The two lowest ²P° levels of Fe²³⁺, by Lehmann's method

Fe²³⁺ has three electrons around a clamped point nucleus of charge Z = 26. In the continuum, H = Σᵢ(pᵢ²/2 − 26/rᵢ) + Σᵢ<ⱼ 1/rᵢⱼ hartree. The sector ²P° has spin 1/2, L = 1 and odd parity, with multiplets at E₁ ≤ E₂ ≤ …. Enclose E₁ and E₂.

Bounds and ranges are rounded outwards (lower ends down, upper ends up), with c and η rounded up. Gaps and the last table's ranges come from the printed numbers.

For a large nuclear charge Z, first-order perturbation theory gives:
order as Z → ∞ | configuration | energy | at Z = 26
1 | 1s²2p | −(9/8)Z² + 1.0935Z | −732.07
2 | 1s²3p | −(19/18)Z² + 0.8381Z | −691.76
3 | 1s²4p | −(33/32)Z² + 0.7462Z | −677.72

Lehmann's method needs a proved count of the ²P° levels below some ρ. Bazley's inequality 1/r₁₂ ≥ P(P r₁₂ P)⁻¹P gives solvable Hamiltonians below H, where P projects on pairs from a set of hydrogenic and compact Slater-type orbitals. All omitted orbitals of each l are lowered to the first of them (marked ≥) and feel no repulsion, so the lowest state that uses one is infinitely degenerate, and caps every bound.
orbitals | states | cap (core + omitted orbitals) | E₁ ≥ | E₂ ≥ | E₃ ≥
no repulsion | – | – | −760.5 | −713.556 | −697.125
1s, 2p–4p | 30 | ¹S + ≥5p at −677.559 | −738.246 | −697.026 | −682.717
1s, 2p–5p + 5 compact | 324 | ¹S + ≥6p at −669.857 | −733.667 | −693.018 | −678.872
1s, 2p–5p + 25 compact | 5984 | ¹S + ≥6p at −669.510 | −732.853 | −692.388 | −678.309
1s, 2p–8p + 25 compact | 8429 | ¹S + ≥9p at −664.294 | −732.851 | −692.374 | −678.260

From above, 450 Gaussians exp(−Σ aᵢⱼ rᵢ·rⱼ) times one component of a vector u, with u linear in the rᵢ, projected on ²P°, give E₁ ≤ −732.59969 and E₂ ≤ −692.10898. E₁ and E₂ are at least 40 apart; E₂ and E₃ are at least 13 apart. So exactly two levels lie below ρ = −678.260.

If (H − x)(H − ρ)/(H + c) is negative on a j-dimensional trial space, with H + c > 0, at least j levels lie between x and ρ. For normalized Ritz vectors ψᵢ with values Uᵢ, the inverse is needed only on Rᵢ = (H − Uᵢ)ψᵢ, and only from above (Goerisch). Split H into kinetic and potential energy, T + V. In this sector H ≥ −732.851, so a dilation gives 0.79T + V ≥ −732.851/0.79. Hence H + c ≥ 0.21(T + 400) for c = 1012 ≥ 0.21 × 400 + 732.851/0.79. Heat kernels then give a matrix η ≥ ⟨Rᵢ,(T + 400)⁻¹Rⱼ⟩. As (ρ + c)/0.21 ≤ 1590, level i loses about 1590ηᵢᵢ/(ρ − Uᵢ) while that is well below the spacings. Otherwise a higher vector's loss can drag down the levels beneath it. The proved bounds solve the whole 2×2 problem, in ball arithmetic.
10 Gaussians (0.5 s):
  U₁ = −729.410, ‖R₁‖² = 134000, η₁₁ = 2.54, proved E₁ ≥ −891
  U₂ = −688.425, ‖R₂‖² = 148000, η₂₂ = 3.47, proved E₂ ≥ −791
30 Gaussians (1.9 s):
  U₁ = −732.463, ‖R₁‖² = 41800, loss ≈ 1590 × 0.136/54.2 = 4.0, proved E₁ ≥ −736.50
  U₂ = −691.969, ‖R₂‖² = 38700, loss ≈ 1590 × 0.106/13.7 = 12, proved E₂ ≥ −703.7
80 Gaussians (5.6 s):
  U₁ = −732.594, ‖R₁‖² = 11800, loss ≈ 1590 × 0.00525/54.3 = 0.15, proved E₁ ≥ −732.749
  U₂ = −692.102, ‖R₂‖² = 12200, loss ≈ 1590 × 0.00611/13.8 = 0.70, proved E₂ ≥ −692.803
200 Gaussians (23 s):
  U₁ = −732.59959, ‖R₁‖² = 2680, loss ≈ 1590 × 1.52×10⁻⁴/54.3 = 0.0045, proved E₁ ≥ −732.60402
  U₂ = −692.1088, ‖R₂‖² = 2590, loss ≈ 1590 × 1.47×10⁻⁴/13.8 = 0.017, proved E₂ ≥ −692.1258
450 Gaussians (100 s):
  U₁ = −732.59969, ‖R₁‖² = 539, loss ≈ 1590 × 4.03×10⁻⁵/54.3 = 0.0012, proved E₁ ≥ −732.60087
  U₂ = −692.10898, ‖R₂‖² = 589, loss ≈ 1590 × 4.50×10⁻⁵/13.8 = 0.0052, proved E₂ ≥ −692.11416

Lower bounds with 450 Gaussians, and gaps relative to binding energies of about 72.7 and 32.2:
method | E₁ | E₂
comparison Hamiltonian | −732.851 (0.35%) | −692.374 (0.82%)
Lehmann without the weight 1/(H + c) | −742.8 (14%) | −734.4 (131%)
one vector, ρ = the next comparison level | −732.60122 (0.0021%) | −692.11416 (0.016%)
one vector, ρ = the bound just proved for the level above | −732.60121 (0.0021%) | −692.11416 (0.016%)
both vectors together | −732.60087 (0.0016%) | −692.11416 (0.016%)
For E₁, moving ρ from −692.374 to −678.260 by including the higher vector narrows the gap by a factor of 1.3.

The ²P° continuum starts at the lowest ¹S level of Fe²⁴⁺, which a separate calculation puts in [−659.9074, −659.9073]. The best enclosures follow, with each binding energy also written as 288/ν². The last two columns are the trial states', and uncertified.
i | Eᵢ | Eᵢ − E₁ | binding | ν | ⟨Σrᵢ⟩ | repulsion
1 | [−732.60087, −732.59969] | 0 | [72.6922, 72.6936] | [1.990435, 1.990455] | 0.323 | 27.37
2 | [−692.11416, −692.10898] | [40.4855, 40.4919] | [32.2015, 32.2069] | [2.99034, 2.99060] | 0.634 | 21.10